One biased qubit and one mode with transverse coupling

With Pauli matrices X, Y, Z and an untruncated oscillator a, in units of a's quantum,
H = 0.5X + 1.5Z + a†a + 0.6X(a + a†).
Bound the ground energy E from below, by sums of squares and by constraints on the ground state's moments.

Bounds are rounded outwards (lower ones down, upper ones up). Gaps and percentages come from the printed numbers, unless stated otherwise.

H is real. A Ritz state with up to 8 quanta gives E ≤ −1.70817203, which is S ≈ 0.127 below the uncoupled level at −1.581. Dropping the square A†A with A = 0.6X + a leaves −0.36 + 0.5X + 1.5Z, so E ≥ −1.9412, a gap of 1.8 S.

Any other squares A†A may be dropped too, if what remains acts on the qubit alone. Letting A combine a, a† and qubit operators of the same symmetry gives −1.7134, closing 98% of that gap. Further terms in A, the best pair first, with the runners-up in brackets:
Za and Za†: −1.7097, 99% closed (in their place, the pair with Xa would reach about −1.7106 and that with iYa −1.7134).
Xa and Xa†: −1.70832, 99.9% closed (in their place, the pair with iYa would reach about −1.70832).

Pruned and rounded, such a certificate is H = R + Σ Qᵢⱼvᵢ†vⱼ, with Q positive semidefinite and given by its lower triangle:
v = (X, iY, Z, a, a†),
Q = [0.801; −0.75, 0.752; −0.215, 0.25, 0.106; 0.414, −0.2, 0.075, 0.943; 0.186, −0.2, −0.075, 0, 0.057].
Expanding reproduces H's terms with oscillators, here up to adjoints:
Xa: 0.414 + 0.186 = 0.6
a†a: 0.943 + 0.057 = 1
iYa: 0.2 − 0.2 = 0
Za: 0.075 − 0.075 = 0
What remains is R = −1.716, so E ≥ −1.716. This short version closes 97% of the first gap.

Allowing every A that is linear in the oscillator is the same as minimizing ⟨H⟩ over moments of degree 2 with all ⟨A†A⟩ ≥ 0, and gives −1.70832. An eigenstate also has ⟨[H, O]⟩ = 0, which that optimum violates. Of the most violated cases, these four gain most, with shares from unrounded bounds:
[H, Xa²] = −1.2a − 2Xa² + 3iYa² has the mean −0.0052. Imposed alone, it closes 1.8% of what is left.
[H, Za] = −0.6iY − iYa − Za − 1.2i(Ya² + Ya†a) has the mean 0.0016. Imposed alone, it closes under 1% of what is left.
[H, iYa] = −0.6Z + 3Xa − iYa − Za − 1.2(Za² + Za†a) has the mean 0.0022. Imposed alone, it closes under 1% of what is left.
[H, Xa] = −0.6 − Xa + 3iYa has the mean 0.0013. Imposed alone, it closes under 1% of what is left.
A ground state has ⟨O†[H, O]⟩ ≥ 0 as well, since O cannot lower its energy. One case limits the fourth moment:
O = a²: ⟨1.2Xa†²a + 2a†²a²⟩ ≤ 0.

In the table O runs over the products whose commutator fits the degree, and ⟨Oᵢ†[H, Oⱼ]⟩ is a positive matrix.
constraints | moments | lower bound | gap/S | time
degree 2: squares | 13 | −1.70832 | 0.0012 | 10 ms
and [H, O] | 13 | −1.708237 | 5.1e-4 | 10 ms
and O†[H, O] | 13 | −1.708237 | 5.1e-4 | 20 ms
degree 4: squares alone | 32 | −1.70832 | 0.0012 | 20 ms
and O†[H, O] for O = a² | 32 | −1.7081748 | 2.2e-5 | 20 ms
and [H, O] | 32 | −1.7081737 | 1.3e-5 | 20 ms
and O†[H, O] | 32 | −1.70817204* | 7.9e-8 | 20 ms
*Proved, but the solver was too inaccurate to tell whether these constraints give more.
Squares of degree 4 alone gain nothing, as their quartic terms cannot cancel. The solver's residuals are bounded with the ground state's ‖aᵏψ‖ ≤ 0.6ᵏ, which follows from taking those powers for O. Maximizing ⟨H⟩ under the last row's constraints gives E ≤ −1.7081720 with no trial state.

With ⟨H⟩ held below the Ritz bound, the sixth row encloses these moments of the equal mixture of ground states:
moment | first row's optimum (uncertified) | proved
⟨X⟩ | −0.421 | [−0.4209, −0.4208]
⟨Z⟩ | −0.868 | [−0.8678, −0.8677]
⟨Xa⟩ | −0.238 | [−0.2369, −0.2368]
⟨a²⟩ | 0.143 | [0.1420, 0.1421]
⟨a†a⟩ | 0.088 | [0.0879, 0.0880]